Is there a gap in a qubit chain with the moves 010 ↔ 011 ↔ 111 and 100 ↔ 110?

Each site of an infinite chain has the states |0⟩, |1⟩, and H = Σhᵢ, where hᵢ acts on 3 consecutive sites as P₁ + P₂, with orthogonal projectors on
P₁: 2|010⟩ − 3|011⟩ + 2|111⟩
P₂: 3|100⟩ + 2|110⟩
Bound Δ, the infimum of the positive spectrum over all finite defects and domain walls between zero-energy states.

All bounds are rounded outwards (lower ones down, upper ones up). The percentage width comes from the printed bounds, as does the percentage after “at least”, which is rounded down.

Up to period 3, the repeating pattern on which no term acts is 0.

Upper bounds. H maps a finite defect in such patterns only to other shapes and positions of it, and any positive level among these is at least Δ (z is the Bloch phase per step, tried at ±1). A search of hundreds of defects for low levels gave this example:
- …000 1 000… reaches more than 1000 shapes. Keeping 3, 10, 40, 200, 1000 of them, always adding the narrowest neighbour (widths up to 3, 5, 7, 9, 11), and minimizing ⟨H²⟩/⟨H⟩, which ignores zero modes, gives Δ ≤ 0.866, 0.367, 0.225, 0.204, 0.203, the last at z = −1.

On 4 sites, h₁+h₂ splits the strings on which it acts into connected classes:
0010 0011 0101 0111 1010 1011 1111: [[4,−6,0,4,0,0,0], [−6,9,0,−6,0,0,0], [0,0,4,−6,0,0,4], [4,−6,−6,13,0,0,−6], [0,0,0,0,4,−6,4], [0,0,0,0,−6,9,−6], [0,0,4,−6,4,−6,8]]/17, characteristic polynomial x⁴(x − 1)(289x² − 578x + 237), eigenvalues 0 (×4), (17 − 2√13)/17, 1, (17 + 2√13)/17
0100 0110 1000 1100 1110: [[205,24,0,0,52], [24,185,0,0,−78], [0,0,153,102,0], [0,0,102,221,102], [52,−78,0,102,120]]/221, characteristic polynomial x(x − 1)²(2873x² − 5746x + 2053), eigenvalues 0, 0.466, 1 (×2), 1.53
1001 1101: [[9,6], [6,4]]/13, eigenvalues 0, 1

On 5 sites, h₁+h₂+h₃ has these classes:
the 25 strings connected to 00010: eigenvalues 0 (×5), 0.0137, 0.0676, 0.251, 0.315, …
01001 01101 10001 11001 11101: [[205,24,0,0,52], [24,185,0,0,−78], [0,0,153,102,0], [0,0,102,221,102], [52,−78,0,102,120]]/221, characteristic polynomial x(x − 1)²(2873x² − 5746x + 2053), eigenvalues 0, 0.466, 1 (×2), 1.53

Lower bounds. Let εₘ be the least nonzero level of m consecutive terms with open ends. Terms more than 2 apart commute, so their products are ≥ 0, and ‖h‖ ≤ 1. Squaring the block and adding its translates, as Knabe did, then gives Δ ≥ (mεₘ − 2²)/(m − 2), which no length below makes positive. More flexibly, a semidefinite program makes Σᵢⱼhᵢhⱼ/(m − |i − j|) − γΣhᵢ/m + Y⊗1 − 1⊗Y ≥ 0 on the block, where Y acts on the excited states of m − 1 terms, within each class of strings that they connect. Over all translates Y cancels and only distant products are missing, so H² ≥ γH and Δ ≥ γ.
m | largest matrix | εₘ ≥ | in the class of | unknowns in Y | γ | seconds
3 | 25 | 0.0137 | 00010 | 17 | fails (≈ −0.96) | 0.02
4 | 62 | 0.000906 | 000010 | 220 | fails (≈ −0.72) | 0.07
5 | 126 | 0.00114 | 0000010 | 1770 | 0.0476 | 2
6 | 254 | 0.0107 | 00000010 | 7750 | 0.157 | 70

What mattered at m = 5. Each version of that inequality is limited by a worst block state (uncertified), whose products at distance 0, 1, … add up to about the best γ, in units of its energy. With Y = 0 it has 42, 5, 50, 1, 2% of its energy on successive terms, whereas Y forces equal shares.
version | % of its energy in the leading parts of h | products by distance | γ
Y = 0 | P₁: 51, P₂: 49 | 1.000, −0.158, −1.438, 0.007, 0.009 | none
no products beyond distance 2 | P₁: 69, P₂: 31 | 1.000, −0.181, −1.069 | none
full | P₁: 63, P₂: 37 | 1.0000, −0.2309, −0.7696, 0.0305, 0.0177 | 0.0476

So 0.157 ≤ Δ ≤ 0.203, a width of 23% of the upper bound. The level ε₆ ≤ 0.0108, with <1, <1, 4, 44, 7, 45% of its energy on successive terms, lies at least 93% below Δ: the ends put it inside the bulk gap.